Bounds from concavity in the spinless t–V model on a branched chain with five sites per cell at n = 1/2

Spinless fermions move on an infinite one-dimensional lattice with sites A, B, C, D and E in each cell. Each cell's bonds, with the far end's cell offset in brackets, are of three types:
  α: A–B, B–D
  β: B–C, B–E(1)
  γ: C–E
Coordination numbers are 1 for A and D, 4 for B, and 2 for C and E.

  H = Σ_bonds [−t T_ij + V q_i q_j],

with T_ij = c†_i c_j + h.c. and q_i = n_i − ½. Here t = 1 and V = 1.5. There are n = 1/2 fermions per site, or 5/2 per cell, and e is the ground-state energy per site. What do energy bounds at other values of V prove about w = ⟨∂H/∂V⟩ per site, in any ground state at V = 1.5?

Bounds on e and w are rounded outwards (lower ones down, upper ones up). Gaps come from the printed numbers.

Here w = 0.4⟨q_i q_j on α bonds⟩ + 0.4⟨q_i q_j on β bonds⟩ + 0.2⟨q_i q_j on γ bonds⟩, averaged over equivalent terms. The ground state at V = 1.5 is a trial state at any other V, so e(V) ≤ e(1.5) + (V − 1.5)w. A lower bound at a larger V therefore limits w from below, and one at a smaller V from above.

Lower bounds come from Anderson's argument. In a symmetry-averaged state equivalent terms have equal means, so one cell of H has the same mean as any cluster operator h with the same total coefficient for each type of term. That mean is at least the lowest level of h over all particle numbers. The equivalent sites are A ~ D and C ~ E. The coefficients are optimized on the sites A0 B0 C0 D0 E0 E1, and then on A0 B0 C0 D0 E0 A1 B1 C1 D1 E1 B2 C2 E2, there with T_ij and q_i q_j allowed on further pairs, in 15 s a point. Sites are named by position, so B1 is site B of cell 1. Upper bounds are from matrix-product states of bond dimension up to 48. The gap between the two is given relative to the energy that the upper bound gains over uncorrelated sites, filled at random. These have energy 0.

At V = 1.5, with sites numbered from 1 as listed, the coefficients on six sites round to
  h = −2(T_12 + T_24)/2 − 1.1 T_23 − 0.9 T_26 − T_35 + 3(q_1 q_2 + q_2 q_4)/2 + 2.96 q_2 q_3 + 0.04 q_2 q_6 + 1.5 q_3 q_5.
With 0, 1, 2, … fermions the lowest levels are about 1.87, −2.51, −3.728, −3.698, −3.728, −2.51, 1.87. The proved minimum gives e ≥ −3.7283/5 ≥ −0.7457.

At V = 3, the coefficients on six sites round to
  h = −2(T_12 + T_24)/2 − 0.98 T_23 − 1.02 T_26 − T_35 + 6(q_1 q_2 + q_2 q_4)/2 + 6.27 q_2 q_3 − 0.27 q_2 q_6 + 3 q_3 q_5.
The levels are about 3.75, −3.21, −4.923, −4.923, −4.923, −3.21, 3.75. The proved minimum gives e ≥ −4.9230/5 = −0.9846.

The table's other lower bounds, including all those on 13 sites, come from separate certificates that are not shown. Unless stated otherwise, what follows uses the better lower bound in each row.
V | lower bound, 6 sites | lower bound, 13 sites | upper bound | gap
0 | −0.5772 | −0.5613 | – | –
0.375 | −0.6132 | −0.5955 | – | –
0.75 | −0.6532 | −0.6329 | −0.6327 | 0.032%
1.125 | −0.6973 | −0.6739 | – | –
1.5 | −0.7457 | −0.7194 | −0.7191 | 0.042%
2.25 | −0.8562 | −0.8272 | – | –
3 | −0.9846 | −0.9589 | −0.9587 | 0.021%
4.5 | −1.2847 | −1.2691 | – | –
6 | −1.6190 | −1.6094 | – | –

The chords from V = 1.5 are:
  to 0: w ≤ (−0.7191 + 0.5613)/1.5 ≤ −0.105
  to 0.375: w ≤ (−0.7191 + 0.5955)/1.125 ≤ −0.109
  to 0.75: w ≤ (−0.7191 + 0.6329)/0.75 ≤ −0.114
  to 1.125: w ≤ (−0.7191 + 0.6739)/0.375 ≤ −0.120
  to 2.25: w ≥ (−0.8272 + 0.7191)/0.75 ≥ −0.145
  to 3: w ≥ (−0.9589 + 0.7191)/1.5 ≥ −0.160
  to 4.5: w ≥ (−1.2691 + 0.7191)/3 ≥ −0.184
  to 6: w ≥ (−1.6094 + 0.7191)/4.5 ≥ −0.198
So −0.145 ≤ w ≤ −0.120, from V = 2.25 and 1.125. The trial state has −0.128 (uncertified). With six sites the range is −0.177 to −0.094.

At V = 0.75 the best chords go to 1.125 and 0.375: w ≥ (−0.6739 + 0.6327)/0.375 ≥ −0.110 and w ≤ (−0.6327 + 0.5955)/0.375 ≤ −0.099, against −0.104 in the trial state.
At V = 3 the best chords go to 4.5 and 2.25: w ≥ (−1.2691 + 0.9587)/1.5 ≥ −0.207 and w ≤ (−0.9587 + 0.8272)/0.75 ≤ −0.175, against −0.189 in the trial state.
Thus w falls by at least 0.065 from V = 0.75 to 3. Concavity also fills in the table: e(1.875) is at least the average of −0.7194 and −0.8272, so at least −0.7733, and at most −0.7191 + 0.375 × (−0.120) ≤ −0.7641.